The dipole moment μ_z of OF from energy bounds alone

OF has a bond of 1.35 Å, with z pointing from O to F. Ĥ is the Coulomb Hamiltonian of 9 electrons (8 more are frozen) in 8 orbitals: 1π⁴ 5σ² 2π³ of Hartree–Fock (ROHF) in cc-pVTZ, and the 3 virtual combinations with the largest summed exchange integrals with them. Its rounded integrals define a finite-basis problem, not the continuum one. Energies are in mEh, with totals counted from E(ROHF) = −174.186 Eh. The spin-averaged Fock levels are 1π −773/−735, 5σ −728 (53% on F), 2π −560/−284, 6σ 936 (58% on O) and 1δ 5849. Percentages are uncertified weights of orbitals on atoms and, below, of vectors in excitations i → a of the ROHF determinant (only the largest are listed).

ψ is the lowest of 588 ²B₂ states (in C₂v), and A is the dipole moment μ_z, Σqz over all charges q, about the centre of nuclear charge (in D). Operators are projected on these states. Enclose ⟨A⟩ in ψ from the concavity of the lowest energy of Ĥ + λA, using a sharp floor under the second level and these trial states, found anew at each λ in fixed orbitals: Ritz vectors in the Hartree–Fock determinant's Krylov spaces. Bounds are rounded outwards. Widths are taken from the printed bounds; other table entries, intermediate steps and diagnostics use unrounded values.

As exceptions, the worked example's bounds on ⟨A⟩, its δ, each λ* and ratios quoted in the text come from the printed numbers. The Ritz bound U is rounded up, and Temple's L down.

Shell by shell, ROHF gives 0.697 (frozen electrons) − 4×1.951 (1π) + 2×0.145 (5σ) + 3×2.119 (2π) ≈ −0.46. A's spectrum lies between A₋ = −26.3 and A₊ = 12.2. With ψ as a trial state, the lowest ²B₂ level of Ĥ + λ(A + 0.5) obeys E₀(λ) ≤ E₀(0) + λ(⟨A⟩ + 0.5). So ⟨A⟩ is enclosed by a Ritz bound U ≥ E₀(0) and Temple's L = E − σ²/(β − E) ≤ E₀(±λ), where E and σ are a trial state's mean energy and spread. β is the second level (at λ = 0, 90% 1π → 2π) rounded down, and is proved by an untimed Cholesky factorization after lifting the lowest state. λ is in mEh per D.

Krylov 6 (6 functions) has U = −45.39. At λ = 20, L = −47.156 − 29.070²/(374 + 47.156) ≈ −49.17, so ⟨A⟩ ≥ −0.5 + (−49.17 + 45.39)/20 ≈ −0.7. At λ = −10, L = −47.327 − 54.996²/(262 + 47.327) ≈ −57.11, so ⟨A⟩ ≤ −0.5 + (−45.39 + 57.11)/10 ≈ 0.7.
λ | E | σ | β | L | ⟨A⟩
−50 | −76.25 | 145 | 112 | −188.08 | ≤ 2.4
−20 | −51.27 | 75.8 | 224 | −72.17 | ≤ 0.9
−10 | −47.33 | 55.0 | 262 | −57.11 | ≤ 0.7
−5 | −46.12 | 46.1 | 281 | −52.61 | ≤ 1.0
−2 | −45.63 | 41.4 | 293 | −50.70 | ≤ 2.2
0 | −45.39 | 38.7 | 300 | −49.73 | –
5 | −45.15 | 33.2 | 319 | −48.17 | ≥ −1.1
10 | −45.36 | 29.8 | 338 | −47.68 | ≥ −0.8
20 | −47.16 | 29.1 | 374 | −49.17 | ≥ −0.7
50 | −63.33 | 48.9 | 478 | −67.76 | ≥ −1.0
100 | −125.07 | 74.8 | 632 | −132.47 | ≥ −1.4

Summed over excited states, the uncertified curvature −E₀″(0) is χ = 2×1.14²/347 (90% 1π → 2π) + 2×3.44²/1450 (98% 5σ → 6σ) + … ≈ 0.0239. If the uncertainty δ = U − L(0) = 4.34 and χ stayed constant, ±λ would give a width of 2δ/λ + χλ, which is least, 0.91, at λ* = √(8.68/0.0239) ≈ 19. At the two best λ, though, E − L is 2.0 and 9.8. Of the actual 1.4, rounding aside, about 60% comes from the errors of L, 26% from curvature and the rest from the error of U. Upper bounds E cannot replace L: doing so at λ = ±5 would claim [−0.451, −0.356], and miss the true −0.314.

For each trial space, trying round λ in a range set by λ*, the excitation gap and A's spread, and with the width in units of 0.147, the distance from ROHF's −0.461 to the uncertified true −0.314:
trial | dimension | ms each | δ | λ* | best λ tried | lower | upper | width
ROHF | 1 | <0.1 | 870 | 270 | 200, −50 | −6 | A₊ | 120
Krylov 2 | 2 | 0.8 | 170 | 120 | 100, −20 | −5 | 13 | 120
Krylov 4 | 4 | 2 | 14 | 34 | ±20 | −1.2 | 1.1 | 16
Krylov 6 | 6 | 2 | 4.3 | 19 | 20, −10 | −0.7 | 0.7 | 9.5
Krylov 8 | 8 | 3 | 2.9 | 16 | ±10 | −0.57 | 0.32 | 6.1
Krylov 12 | 12 | 4 | 0.47 | 6.3 | ±5 | −0.47 | −0.14 | 2.2
Krylov 16 | 16 | 5 | 0.026 | 1.5 | ±2 | −0.350 | −0.275 | 0.51
Krylov 24 | 24 | 8 | 3.2×10⁻⁵ | 0.052 | ±0.05 | −0.3152 | −0.3127 | 0.017

From Krylov 6 to Krylov 24, δ shrinks 130000-fold and the width 560-fold. The ROHF value, −0.46059, is first excluded by Krylov 16, and Krylov 24 proves that correlation in this space raises ⟨A⟩ by 0.1453 to 0.1479 D. ⟨A⟩ is negative, as Krylov 12 is the first to prove, so that the F end is the negative one. Of the uncertified shift, 0.147, changes of occupation (chiefly 1π −0.012, 5σ −0.021, 2π +0.009, 6σ +0.022 and 1δ +0.003) supply 0.053. The other 0.094 is off-diagonal, A_pq times the density matrix, with its largest terms from 1π–2π (2×1.39×0.0637 ≈ 0.18) and 5σ–6σ (2×2.66×(−0.0164) ≈ −0.087).

Varying O–F, with new orbitals but λ kept near its best value above, Krylov 24 gives:
O–F | ROHF value | β − U | δ | λ | lower | upper
1.20 Å | 0.06 | 426 | 1.1×10⁻⁶ | ±0.02 | 0.17488 | 0.17540
1.35 Å | −0.46 | 347 | 3.2×10⁻⁵ | ±0.05 | −0.3152 | −0.3127
1.60 Å | −1.15 | 257 | 0.00075 | ±0.2 | −1.019 | −1.004
1.80 Å | −1.61 | 211 | 0.0025 | ±0.2 | −1.485 | −1.452
2.20 Å | −2.41 | 157 | 0.044 | ±0.2 | −2.37 | −1.91

So ⟨A⟩ falls at each step from 1.20 Å to 2.20 Å, and it has opposite signs at 1.20 Å and 1.35 Å.